Inner projections for two electrons on a ring, with screened Coulomb repulsion

Two spin-polarized electrons on a ring have H = ½(p₁² + p₂²) + V, with V = 2/(r + r³) along the chord r, for unit radius. E is the lowest level with total angular momentum 1.

Bounds are rounded outwards (lower ones down, upper ones up). Gaps come from the printed numbers.

Write the state as f(r) times the free state with momenta 0 and 1. On f, H = 1/2 + K + V, and means ⟨…⟩ have the weight r²/(4 − r²)^(1/2) on [0, 2]. Here Krᵏ = ¼k(k + 2) rᵏ − k(k + 1) rᵏ⁻², so Kr = −2/r + (3/4)r and Kr² = −6 + 2r². Its levels are 0, 2, 6, … ⟨Krᵏ⟩ = 0 and ⟨r⟩ = μ = (16/3)/π ≈ 1.697653 give ⟨r⁻¹⟩ = (3/8)μ, ⟨r²⟩ = 3, ⟨r³⟩ = (16/5)μ, ⟨r⁴⟩ = 10, ⟨r⁵⟩ = (384/35)μ, ⟨r⁶⟩ = 35 and ⟨r⁷⟩ = (4096/105)μ.

Schwarz's inequality gives V ≥ |g⟩⟨g|/⟨g²/V⟩ for any g. Choosing g = (K − ε)f makes this weaker repulsion solvable: it lifts as many of K's levels above ε as the quadratic form G = ⟨fg⟩ + ⟨g²/V⟩ has negative directions. Try f = 1 + r, with Kf = −2/r + (3/4)r and 1/V = (r + r³)/2:
⟨f²⟩ = ⟨1 + 2r + r²⟩ = 1 + 2μ + 3 = 4 + 2μ
⟨f Kf⟩ = ⟨−2/r − 2 + (3/4)r + (3/4)r²⟩ = −(3/4)μ − 2 + (3/4)μ + 9/4 = 1/4
⟨(r + r³)f²⟩ = ⟨r + 2r² + 2r³ + 2r⁴ + r⁵⟩ = μ + 6 + (32/5)μ + 20 + (384/35)μ = 26 + (643/35)μ
⟨(r + r³)f Kf⟩ = ⟨−2 − 2r − (5/4)r² − (5/4)r³ + (3/4)r⁴ + (3/4)r⁵⟩ = 7/4 + (78/35)μ
⟨(r + r³)(Kf)²⟩ = ⟨4/r + r − (39/16)r³ + (9/16)r⁵⟩ = (3/2)μ + μ − (39/5)μ + (216/35)μ = (61/70)μ.
So G ≈ 0.98969 − 12.929ε + 28.594ε², negative from 0.098 to 0.355. Hence E − 1/2 ≥ 0.354.

At ε = 0.355, one level must be lifted:
f = 1 + 1.5r − 0.085r²
g = −3/r + 0.155 + 0.5925r − 0.139825r²
⟨fg⟩ ≈ ⟨−3/r − 4.345 + 1.08r + 0.73575r² − 0.2601r³ + 0.01188513r⁴⟩ ≈ −3.50828
⟨g²/V⟩ ≈ ⟨4.5/r − 0.465 + 2.734513r + 0.0463125r² − 1.611632r³ + 0.4284662r⁴ + 0.1636308r⁵ − 0.08284631r⁶ + 0.009775515r⁷⟩ ≈ 3.50596.
G ≈ −0.00232 < 0, so E − 1/2 ≥ 0.355. Bazley's projection on 1, 2, 4, 8 and 16 of K's eigenfunctions gives 0.280, 0.337, 0.3529, 0.35493 and 0.355232.

Building f from the first n of 1, r, r², …, with Rayleigh–Ritz in the same, encloses E − 1/2. Gaps are relative to V's shift of this level, about 0.355.
n | lower | upper | gap | time
2 | 0.35451 | 0.35541 | 0.25% | 40 ms
3 | 0.35522 | 0.35533 | 0.031% | 10 ms
4 | 0.355282 | 0.355318 | 0.010% | 20 ms
6 | 0.355315063 | 0.355315105 | 1.2×10⁻⁵% | 20 ms
So 0.855315063 ≤ E ≤ 0.855315105.